Ising model on the simple cubic lattice, with J₁, J₂, W and h

The infinite simple cubic lattice consists of the integer points (x, y, z), with metric R² = x² + y² + z². Each site has a spin σ = ±1, and H = Σ J σᵢσⱼ + Σ W σᵢσⱼσₖ − Σ h σᵢ, counting each pair once, with couplings labelled by symmetry class. W acts on every image of the right triangle (0,0,0), (1,1,0), (0,0,1) (24 per site).

class | R² | example | pairs per site
1 | 1 | (0,0,0) to (1,0,0) | 3
2 | 2 | (0,0,0) to (1,1,0) | 6

Bound the ground-state energy per site, E₀, for (J₁, J₂, W, h) = (3, 2, −1, 10), (4, 1, 1, 1), (4, 1, 1, 7), (3, −1, 1, 59) and (4, 3, 1, 23).

With spatial averages M = ⟨σ⟩, C = ⟨σᵢσⱼ⟩ and T = ⟨σᵢσⱼσₖ⟩, the energy per site is E = 3J₁C₁ + 6J₂C₂ + 24WT − hM. An inequality that holds in every state of a small cluster can be averaged over all the cluster's symmetry images. That makes it a linear constraint on these moments in any configuration, periodic or not. Below, a, b, c, … are the values on a cluster's sites, in order, and brackets give the classes of their pairs. Each step adds a constraint that the last optimum violates, and minimizes E again. The steps were picked from a wider search, with the final certificate known.

For (3, 2, −1, 10), E = −10M + 9C₁ + 12C₂ − 24T. Term by term, E ≥ −55 at the moments (M, C₁, C₂, T) = (1, −1, −1, 1).
On the pair a (0,0,0), b (1,1,0) [in class 2], L₁ = ⟨(1−a)(1−b)⟩ = 1 − 2M + C₂ ≥ 0. It was −2 at the last optimum; now linear programming gives E ≥ −45 at (0, −1, −1, 1).
On the right triangle a (0,0,0), b (1,0,0), c (0,1,0) [ab, ac in class 1; bc in 2], ⟨(a+b+c)²⟩ = 3 + 4C₁ + 2C₂ ≥ 1, as the sum is odd, so L₂ = 1 + 2C₁ + C₂ ≥ 0. It was −2; now E ≥ −36 at (0, 0, −1, 1).
On (1,0,0), (0,1,0), (0,0,1) [all pairs in class 2], (a+b+c)² ≥ 1 gives L₃ = 1 + 3C₂ ≥ 0. It was −2; now E ≥ −103/3 at (1/3, −1/3, −1/3, 1).
On (0,0,0), (1,1,0), (0,0,1) [ac in class 1; abc in T], ⟨(1−a)(1−b)(1−c) + (1+a)(1−b)(1+c)⟩ = 2 − 2M + 2C₁ − 2T, so L₄ = 1 − M + C₁ − T ≥ 0. It was −2/3; now E ≥ −85/3 at (1/3, 1/3, −1/3, 1).
On (0,0,0), (1,1,0), (0,0,1) [ab in class 2; abc in T], ⟨(1−a)(1−b)(1−c) + (1+a)(1+b)(1−c)⟩ = 2 − 2M + 2C₂ − 2T, so L₅ = 1 − M + C₂ − T ≥ 0. It was −2/3; now E ≥ −83/3 at (−1/3, −1/3, −1/3, 1).
On the rectangle a (0,0,0), b (1,1,0), c (0,0,1), d (1,1,1), add these lines, whose means follow the arrows:
  ab + cd → 2C₂
  −(abc + abd + acd + bcd) → −4T
Over 2⁴ states the least sum is −2, so L₆ = 1 + C₂ − 2T ≥ 0. It was −4/3; now E ≥ −55/3 at (1/3, −1/3, −1/3, 1/3).
On the square a (0,0,0), b (1,0,0), c (0,1,0), d (1,1,0) [ab, ac, bd, cd in 1; ad, bc in 2], ⟨(a+b+c+d−1)²⟩ = 5 − 8M + 8C₁ + 4C₂ ≥ 1, so L₇ = 1 − 2M + 2C₁ + C₂ ≥ 0. It was −2/3; now E ≥ −17 at (1/2, 0, 0, 1/2).
The certificate is E + 17 = (1/2)L₁ + 5L₄ + (19/2)L₆ + 2L₇, in which no term is negative. From above, a search of periodic cells suggests σ = −1 only at (0,0,0), with periods (1,1,1), (1,−1,1), (−1,1,1) (4-site cell). Per cell 6 of 12 and 12 of 24 pairs are antiparallel, which matches the optimum, so E₀ = −17.
Relative to the ordering energy (a uniformly random configuration’s energy minus this one’s), 17, the gap went 224%, 165%, 112%, 102%, 67%, 63%, 7.8%, 0, and dropping one constraint reopens it to 29% (L₄), 63% (L₆) or 7.8% (L₇). Dropping just L₁ costs nothing. For general couplings the multipliers are (h − 3J₁)/2 on L₁, (h − 12J₂ − 24W)/2 on L₄, (12J₂ − 24W − h)/4 on L₆ and (6J₁ + 12J₂ + 24W − h)/4 on L₇. Varying J₂ alone, the proof holds for 4/3 ≤ J₂ ≤ 17/6. Below 4/3 the structure is beaten by σ = +1 everywhere, with moments (1, 1, 1, 1).

For (4, 1, 1, 1), E = −M + 12C₁ + 6C₂ + 24T. With L₁ to L₇, E ≥ −30 at (0, −1, 1, −1).
On the sites of L₆, add:
  ac + bd → 2C₁
  abc + abd + acd + bcd → 4T
Over 2⁴ states the least sum is −2, so L₈ = 1 + C₁ + 2T ≥ 0. It was −2; now E ≥ −43/3 at (1/3, 0, −1/3, −1/2).
On a (0,0,0), b (0,1,0), c (1,1,0), d (0,0,1), e (1,0,1), add:
  −(c + e) − 2a → −4M
  ab + ad + bc + de → 4C₁
  2ce + ac + ae → 4C₂
  4(bcd + bde) + 3(abe + acd + bce + cde) → 20T
Over 2⁵ states the least sum is −8, so L₉ = 2 − M + C₁ + C₂ + 5T ≥ 0. It was −7/6; now E ≥ −41/3 at (−1/3, −1/3, −1/3, −1/3).
On a (0,0,0), b (1,0,0), c (0,1,0), d (1,1,0), e (0,0,1), add:
  e → M
  ab + ac + bd + cd → 4C₁
  ad + bc → 2C₂
  ade + bde + cde → 3T
Over 2⁵ states the least sum is −2, so L₁₀ = 2 + M + 4C₁ + 2C₂ + 3T ≥ 0. It was −4/3; now E ≥ −127/11 at (−1, 3/11, −1/11, −7/11).
On (0,0,0), (1,0,0) [in class 1], L₁₁ = ⟨(1+a)(1+b)⟩ = 1 + 2M + C₁ ≥ 0. It was −8/11; now E ≥ −23/2 at (−1/2, 0, 0, −1/2).
The certificate is E + 23/2 = (43/16)L₈ + (11/4)L₉ + (13/8)L₁₀ + (1/16)L₁₁. Take σ = +1 only at (0,0,0), with periods (1,1,1), (1,−1,1), (−1,1,1) (4-site cell). Per cell 6 of 12 and 12 of 24 pairs are antiparallel, which matches the optimum, so E₀ = −23/2.
Relative to the ordering energy, 23/2, the gap went 161%, 25%, 19%, 0.40%, 0, and dropping one constraint reopens it to 14% (L₈), 25% (L₉), 19% (L₁₀) or 0.40% (L₁₁). The simpler choice of σ = −1 only where x + y + z ≡ 0 mod 2 (2-site cell, rock-salt order) has moments (0, −1, 1, 0), so the certificate's nonzero term is L₉ = 2, and it lies (11/4)·2 = 11/2 above the lower bound.

For (4, 1, 1, 7), E = −7M + 12C₁ + 6C₂ + 24T. With L₁ to L₁₁, E ≥ −201/16 at (3/16, −3/8, 1/8, −5/16).
On a (0,0,0), b (1,0,0), c (0,1,0), d (1,1,0), e (0,0,1), f (1,0,1), g (0,1,1), add:
  −2(a + d + f + g) → −8M
  2(ab + ac + ae) + bd + bf + cd + cg + ef + eg → 12C₁
  2(ad + af + ag + df + dg + fg) → 12C₂
  2(abg + acf + ade + bcf + bcg + bde + beg + cde + cef) + bdg + bfg + cdf + cfg + def + deg → 24T
Over 2⁷ states the least sum is −8, so L₁₂ = 2 − 2M + 3C₁ + 3C₂ + 6T ≥ 0. It was −1; now E ≥ −95/8 at (5/8, −1/4, 3/4, −3/8).
On the sites of L₁₁, L₁₃ = ⟨(1−a)(1−b)⟩ = 1 − 2M + C₁ ≥ 0. It was −1/2; now E ≥ −56/5 at (2/5, −1/5, 3/5, −2/5).
On the sites of L₅, ⟨(1−a)(1+b)(1−c) + (1+a)(1−b)(1−c)⟩ = 2 − 2M − 2C₂ + 2T, so L₁₄ = 1 − M − C₂ + T ≥ 0. It was −2/5; now E ≥ −43/4 at (1/4, −1/2, 1/2, −1/4).
The certificate is E + 43/4 = (69/16)L₈ + (19/8)L₁₂ + (9/16)L₁₃ + (9/8)L₁₄. Take σ = −1 only at (0,0,0), (1,1,0), (1,0,1), with periods (2,0,0), (0,2,0), (0,0,2) (8-site cell). Per cell 18 of 24 and 12 of 48 pairs are antiparallel, which matches the optimum, so E₀ = −43/4.
Relative to the ordering energy, 43/4, the gap went 17%, 10%, 4.2%, 0, and dropping one constraint reopens it to 11% (L₈), 17% (L₁₂) or 4.2% (L₁₄). Dropping just L₁₃ costs nothing. As T = −1/4 − (1/16)L₈ + (1/8)L₁₂ − (5/16)L₁₃ + (3/8)L₁₄, any configuration within ε of E₀ has −1/4 − (5/9)ε ≤ T ≤ −1/4 + (1/3)ε.

For (3, −1, 1, 59), E = −59M + 9C₁ − 6C₂ + 24T. With L₁ to L₁₄, E ≥ −281/7 at (4/7, 1/7, 1/7, −2/7).
On the sites of L₉, add:
  −(b + c + d + e) → −4M
  2(abe + acd) + bcd + bce + bde + cde → 8T
Over 2⁵ states the least sum is −4, so L₁₅ = 1 − M + 2T ≥ 0. It was −1/7; now E ≥ −198/5 at (3/5, 1/5, 1/5, −1/5).
On the octahedron a (0,0,0), b (0,1,0), c (1,1,0), d (0,0,1), e (1,0,1), f (1,1,1), add:
  −10(a + b + c + d + e + f) → −60M
  −2(ab + ad + bc + cf + de + ef) → −12C₁
  −2(ac + ae + bd + bf + ce + df) → −12C₂
  7(abe + abf + acd + acf + adf + aef + bcd + bce + bde + bef + cde + cdf) → 84T
Over 2⁶ states the least sum is −48, so L₁₆ = 4 − 5M − C₁ − C₂ + 7T ≥ 0. It was −4/5; now E ≥ −115/3 at (2/3, 1/3, 1/3, 0).
On the cube a (0,0,0), b (1,0,0), c (0,1,0), d (1,1,0), e (0,0,1), f (1,0,1), g (0,1,1), k (1,1,1), add:
  −5k − 6(f + g) − 7a − 8(b + c + d + e) → −56M
  2(ab + ac + bd + cd + ef + eg) + ae + bf + cg + dk → 16C₁
  2(bc + be + ce + df + dg) + ad + af + ag + bk + ck + ek → 16C₂
  ade + afk + agk + bfg + bgk + cfg + cfk + dek → 8T
Over 2⁸ states the least sum is −24, so L₁₇ = 3 − 7M + 2C₁ + 2C₂ + T ≥ 0. It was −1/3; now E ≥ −1031/28 at (19/28, 1/2, 5/14, 1/28).
On the sites of L₄, ⟨(1−a)(1−b)(1+c) + (1+a)(1−b)(1−c)⟩ = 2 − 2M − 2C₁ + 2T, so L₁₈ = 1 − M − C₁ + T ≥ 0. It was −1/7; now E ≥ −147/4 at (3/4, 1/2, 1/2, 1/4).
The certificate is E + 147/4 = (13/4)L₁ + (75/4)L₁₄ + (19/4)L₁₇ + (1/2)L₁₈. Take σ = −1 only at (0,0,0), with periods (2,0,0), (0,2,0), (0,0,2) (8-site cell). Per cell 6 of 24 and 12 of 48 pairs are antiparallel, which matches the optimum, so E₀ = −147/4.
Relative to the ordering energy, 147/4, the gap went 9.2%, 7.8%, 4.3%, 0.19%, 0, and dropping one constraint reopens it to 11% (L₁₄), 4.3% (L₁₇) or 0.19% (L₁₈). Dropping just L₁ costs nothing. As C₁ = 1/2 − (3/2)L₁ − (1/2)L₁₄ + (1/2)L₁₇, any configuration within ε of E₀ has 1/2 − (6/13)ε ≤ C₁ ≤ 1/2 + (2/19)ε.

For (4, 3, 1, 23), E = −23M + 12C₁ + 18C₂ + 24T. With L₁ to L₁₈, E ≥ −1039/68 at (29/68, 9/34, −5/34, −1/4).
On the regular tetrahedron a (0,0,0), b (1,1,0), c (1,0,1), d (0,1,1) [all pairs in class 2], ⟨(a+b+c+d−1)²⟩ = 5 − 8M + 12C₂ ≥ 1, so L₁₉ = 1 − 2M + 3C₂ ≥ 0. It was −5/17; now E ≥ −999/68 at (29/68, 1/6, −5/102, −1/4).
On the sites of L₁₇, add:
  −15(a + b + c + d + e + f + g + k) → −120M
  2(ab + ac + ae + bd + bf + cd + cg + dk + ef + eg + fk + gk) → 24C₁
  2(ad + af + ag + bc + be + bk + ce + ck + df + dg + ek + fg) → 24C₂
  11(abg + abk + acf + ack + ade + adk + aek + afk + agk + bcf + bcg + bde + bdg + beg + bfg + bgk + cde + cdf + cef + cfg + cfk + def + deg + dek) → 264T
Over 2⁸ states the least sum is −96, so L₂₀ = 4 − 5M + C₁ + C₂ + 11T ≥ 0. It was −13/17; now E ≥ −915/64 at (25/64, 1/32, −7/96, −35/192).
On the sites of L₁₇, add:
  −5(a + b + c + d + e + f + g + k) → −40M
  2(ab + ac + ae + bd + bf + cd + cg + dk + ef + eg + fk + gk) → 24C₁
  2(ad + af + ag + bc + be + bk + ce + ck + df + dg + ek + fg) → 24C₂
  abg + abk + acf + ack + ade + adk + aek + afk + agk + bcf + bcg + bde + bdg + beg + bfg + bgk + cde + cdf + cef + cfg + cfk + def + deg + dek → 24T
Over 2⁸ states the least sum is −16, so L₂₁ = 2 − 5M + 3C₁ + 3C₂ + 3T ≥ 0. It was −5/8; now E ≥ −51/4 at (1/4, 1/6, −1/6, −1/4).
The certificate is E + 51/4 = (5/4)L₁₂ + 2L₁₉ + (33/40)L₂₀ + (99/40)L₂₁. Take σ = −1 only at (0,0,0), (0,1,0), (0,0,1), with periods (2,0,0), (0,2,0), (0,0,2) (8-site cell). Per cell 10 of 24 and 28 of 48 pairs are antiparallel, which matches the optimum, so E₀ = −51/4.
Relative to the ordering energy, 51/4, the gap went 20%, 15%, 12%, 0, and dropping one constraint reopens it to 9.8% (L₁₂), 7.8% (L₁₉), 5.9% (L₂₀) or 12% (L₂₁). The simpler choice of σ = −1 only at (0,0,0), with periods (1,0,0), (0,2,0), (0,0,2) (4-site cell) has moments (1/2, 1/3, 0, −1/6), so the certificate's nonzero term is L₁₂ = 1, and it lies (5/4)·1 = 5/4 above the lower bound.

The searches whose results were kept took 3 s.